Lowest subband of a wire of L-shaped section with 500 meV barriers

In this cross-section the outer rectangles reach to infinity. The inner columns are 4 and 4 nm wide, and the inner rows, from the top, 6 and 4 nm high.

  1    2    3    4
  5   [6]   7    8
  9  [10] [11]  12
 13   14   15   16

Brackets mark the well material, with V = 0 and effective mass m = 0.04. Elsewhere V = 500 meV and m = 0.08. Bound the lowest level E of −∇·c∇ + V in the plane, where c = (38.1/m) meV·nm². Then bound the probabilities of some well-occupied rectangles.

Bounds, including those on probabilities, are rounded outwards (lower ones down, upper ones up). Gaps and the probabilities' ranges come from the printed bounds.

In meV and nm, c = 952.5 in the well and 476.3 outside. Motion along any one column or row costs at least that line's one-dimensional lowest level ε.

line | well widths | ε ≥
column 1, 5, 9, 13 | no well | 500
column 2, 6, 10, 14 | 10 nm | 49
column 3, 7, 11, 15 | 4 nm | 156
column 4, 8, 12, 16 | no well | 500
row 1, 2, 3, 4 | no well | 500
row 5, 6, 7, 8 | 4 nm | 156
row 9, 10, 11, 12 | 8 nm | 67.1
row 13, 14, 15, 16 | no well | 500

With ε as the potential along the other axis, and the smaller c throughout, the adiabatic bound is E ≥ 133.8 by columns and 143.2 by rows. Hard walls around a 4×10 nm rectangle give E ≤ 952.5×29π²/400 ≤ 681.6, too high to show binding.

Hersch's method gives each shared border its own number p, and adds p∫ψ² over that border to the energy on one side and −p∫ψ² on the other, which changes nothing in total. Each rectangle then separates into intervals with these Robin coefficients at their ends (c∂ψ/∂n + pψ = 0), and E is at least the lowest rectangle's level. The table gives each interval's two coefficients and its ground state, with rounded constants and coordinates measured within the rectangle, and adds up the exact levels, each rounded down.

rectangle | x ends: ground state | y ends: ground state | level ≥
1 | (open, −280): exp(0.588x) | (−280, open): exp(−0.588y) | 500 − 164.7 − 164.7 = 170.6
2 | (280, 375): sin(0.478(4−x) + 0.55) | (−455, open): exp(−0.955y) | 500 + 108.9 − 434.7 = 174.2
3 | (−375, 380): sinh(0.787(4−x) + 2.5) | (−130, open): exp(−0.273y) | 500 − 295.3 − 35.5 = 169.2
4 | (−380, open): exp(−0.798x) | (−115, open): exp(−0.241y) | 500 − 303.3 − 27.8 = 168.9
5 | (open, −410): exp(0.861x) | (0, 280): cos(0.206y) | 500 − 353.0 + 20.1 = 167.1
6 | (410, 315): cos(0.387x − 0.84) | (−45, 455): sin(0.160(6−y) + 0.32) | 142.3 + 24.4 = 166.7
7 | (−315, 190): cosh(0.663(4−x) + 0.70) | (−240, 130): cosh(0.505(6−y) + 0.61) | 500 − 209.4 − 121.3 = 169.3
8 | (−190, open): exp(−0.399x) | (−350, 115): cosh(0.735(6−y) + 0.34) | 500 − 75.9 − 257.3 = 166.8
9 | (open, −420): exp(0.882x) | (280, 0): cos(0.281(4−y)) | 500 − 370.4 + 37.6 = 167.2
10 | (420, 75): cos(0.305x − 0.97) | (420, 45): sin(0.288y + 0.58) | 88.4 + 79.2 = 167.6
11 | (−75, 455): sin(0.200(4−x) + 0.40) | (415, 240): cos(0.368y − 0.87) | 38.0 + 128.7 = 166.7
12 | (−455, open): exp(−0.955x) | (285, 350): sin(0.474(4−y) + 0.57) | 500 − 434.7 + 107.2 = 172.5
13 | (open, −280): exp(0.588x) | (open, −280): exp(0.588y) | 500 − 164.7 − 164.7 = 170.6
14 | (280, 10): sin(0.294x + 0.46) | (open, −420): exp(0.882y) | 500 + 41.2 − 370.4 = 170.8
15 | (−10, 275): sin(0.265(4−x) + 0.43) | (open, −415): exp(0.871y) | 500 + 33.5 − 361.7 = 171.8
16 | (−275, open): exp(−0.577x) | (open, −285): exp(0.598y) | 500 − 158.8 − 170.6 = 170.6

Hence E ≥ 166.7, set by rectangles 6 and 11. Subdividing tightens this. Each row below uses the optimal p on its grid for the lower bound, and Rayleigh–Ritz with piecewise biquadratic functions for the upper one. Those end in exponential tails.

parts per inner side | per open side | numbers p | lower | upper | gap/upper | time
1 | 1 | 24 | 167.4 | 173.6 | 3.6% | 9 ms
2 | 2 | 112 | 169.8 | 172.2 | 1.4% | 20 ms
4 | 4 | 480 | 170.96 | 171.57 | 0.36% | 60 ms
8 | 8 | 1984 | 171.30 | 171.46 | 0.093% | 0.3 s
16 | 17 | 8580 | 171.401 | 171.440 | 0.023% | 1.6 s

Against 171.440, the adiabatic 143.2 is 16% too low, Hersch's 166.7 is 2.8% too low, and the hard-wall value is 3.98 times as high.

Add a potential ±v where the ground state has probability P. As a trial state it gives E(±v) ≤ E ± vP, so with E ≤ 171.440, Hersch's lower bounds on E(+v) and E(−v) confine P.

place | v | E(+v) ≥ | E(−v) ≥ | proved range of P | best trial state
10 | 5 | 172.927 | 169.652 | 29.7% to 35.8% | 32.8%
6 | 5 | 172.908 | 169.646 | 29.3% to 35.9% | 32.6%
11 | 5 | 172.287 | 170.289 | 16.9% to 23.1% | 19.9%
7 | 5 | 171.559 | 171.046 | 2.3% to 7.9% | 5.2%
the barrier | 5 | 172.033 | 170.568 | 11.8% to 17.5% | 14.7%